37 particles with the inverse-cube repulsion 1/r³ in a periodic 2D cell

37 identical classical particles lie in a periodic cell of area 37, which is a 1 : √3 rectangle. They and their images interact by v(r) = 1/r³. Enclose e₀, the least value of the energy per particle e.

Bounds, including those on the frustration, are rounded outwards (lower ones down, upper ones up). Gaps come from the printed bounds.

The edges are 4.622, 8.005, and the wave exp(2πik·x) with indices (n₁ n₂) has k² = q/64.086, where q = 3n₁² + n₂². Take Ewald's split v = s + w with s = ∫ exp(−τr²) τ^(1/2) dτ/Γ(3/2) over τ > π, and let a hat denote the Fourier transform. Then e = b + ½ Σ s(r) + ½ Σ m ŵ(k). The first sum is over a particle's partners and images, averaged over particles, and the second over k ≠ 0, with m = |Σ exp(2πik·x)|²/1369. The constant is b = [ŵ(0) − w(0)]/2 = 4.18879. Both sums are nonnegative, so e₀ ≥ 4.188.

A Bravais lattice fits if its reciprocal basis has integer indices with determinant ±37. The best found are:
basis | q | first three r (partners) | ½ Σ s | ½ Σ m ŵ | e, at most
(1 8) (4 −5) | 67, 73 | 1.022 (2), 1.067 (2), 1.145 (2) | 0.1642 | 0.1070 | 4.4600
(2 −7) (5 1) | 61, 76 | 0.976 (2), 1.089 (2), 1.192 (2) | 0.184794 | 0.117621 | 4.4913
(4 3) (3 −7) | 57, 76 | 0.943 (2), 1.089 (2), 1.268 (2) | 0.21364 | 0.13232 | 4.5348
(3 5) (5 −4) | 52, 91 | 0.901 (2), 1.192 (2), 1.205 (2) | 0.2593 | 0.1543 | 4.603
None of 304 numerical descents beats the first.

Following Delsarte and Yudin, move a function g(x) = Σ g_k cos(2πk·x)/37 from the first sum to the second. Both stay nonnegative if g lies below s summed over images and g_k ≥ −ŵ(k), and the bound rises by [g₀ − g(0)]/2. Linear programs find g, and Taylor bounds on boxes prove the inequality. Gaps are relative to the 0.271 between b and the upper bound. Unused waves have g_k = 0, so their ½ Σ m ŵ is dropped, which is listed for the best trial on the same scale. The relaxed (dual) optimum can give an unused wave an impossible m ≤ −0.002, and the first with k² < 5.5 is named.
q up to | waves | lower bound | gap | dropped | violated | seconds
21 | 40 | 4.228 | 86% | 39% | m(0 5) = −0.44 | 0.1
43 | 78 | 4.320 | 52% | 39% | m(2 6) = −0.43 | 0.4
67 | 124 | 4.340 | 44% | 20% | m(3 8) = −0.019 | 0.6
139 | 250 | 4.4458 | 5.2% | under 0.1% | m(0 12) = −0.11 | 1.1
211 | 388 | 4.4497 | 3.8% | under 0.1% | m(8 5) = −0.099 | 1.7
316 | 582 | 4.4499 | 3.7% | under 0.1% | m(9 9) = −0.0064 | 2.4
So 4.4499 ≤ e₀ ≤ 4.4600.

Some waves of the best certificate, with m averaged over those related by symmetry (uncertified; 0 means zero within the solvers' tolerance):
indices | number | q | k | ŵ | ŵ + g_k | m, relaxed | m, trial
(0 1) | 2 | 1 | 0.125 | 8.25 | 8.77 | 0 | 0
(1 0) | 2 | 3 | 0.216 | 5.83 | 6.27 | 0 | 0
(0 2) | 2 | 4 | 0.250 | 5.09 | 5.50 | 0 | 0
(1 7) | 4 | 52 | 0.901 | 0.130 | 0.0380 | 0 | 0
(4 3) | 4 | 57 | 0.943 | 0.0955 | 0.0099 | 0 | 0
(2 7) | 4 | 61 | 0.976 | 0.0746 | 0 | 0.046 | 0
(3 6) | 4 | 63 | 0.991 | 0.0661 | 0.00035 | 0 | 0
(0 8) | 2 | 64 | 0.999 | 0.0622 | 0.0033 | 0 | 0
(4 4) | 4 | 64 | 0.999 | 0.0622 | 0 | 0.040 | 0
(1 8) | 4 | 67 | 1.022 | 0.0518 | 0 | 0.10 | 0.50
(4 5) | 4 | 73 | 1.067 | 0.0362 | 0 | 0.17 | 0.50
(5 0) | 2 | 75 | 1.082 | 0.0321 | 0 | 0.26 | 0
(2 8) | 4 | 76 | 1.089 | 0.0303 | 0 | 0.34 | 0
(3 7) | 4 | 76 | 1.089 | 0.0303 | 0 | 0.35 | 0
(5 1) | 4 | 76 | 1.089 | 0.0303 | 0 | 0.25 | 0
(5 2) | 4 | 79 | 1.110 | 0.0254 | 0 | 0.048 | 0
(0 9) | 2 | 81 | 1.124 | 0.0226 | 0 | 0.053 | 0
(1 9) | 4 | 84 | 1.145 | 0.0189 | 0.0032 | 0 | 0
(4 6) | 4 | 84 | 1.145 | 0.0189 | 0.0040 | 0 | 0
(5 3) | 4 | 84 | 1.145 | 0.0189 | 0.00051 | 0 | 0.50
Over all waves, and from unrounded values, the trial's ½ Σ (ŵ + g_k) m is 16% of the gap, with 5% from (5 3), and its pairs' s − g is the rest.

The infinite triangular crystal has e = 4.4464. This cell provably frustrates it, by between 0.0035 and 0.014 per particle.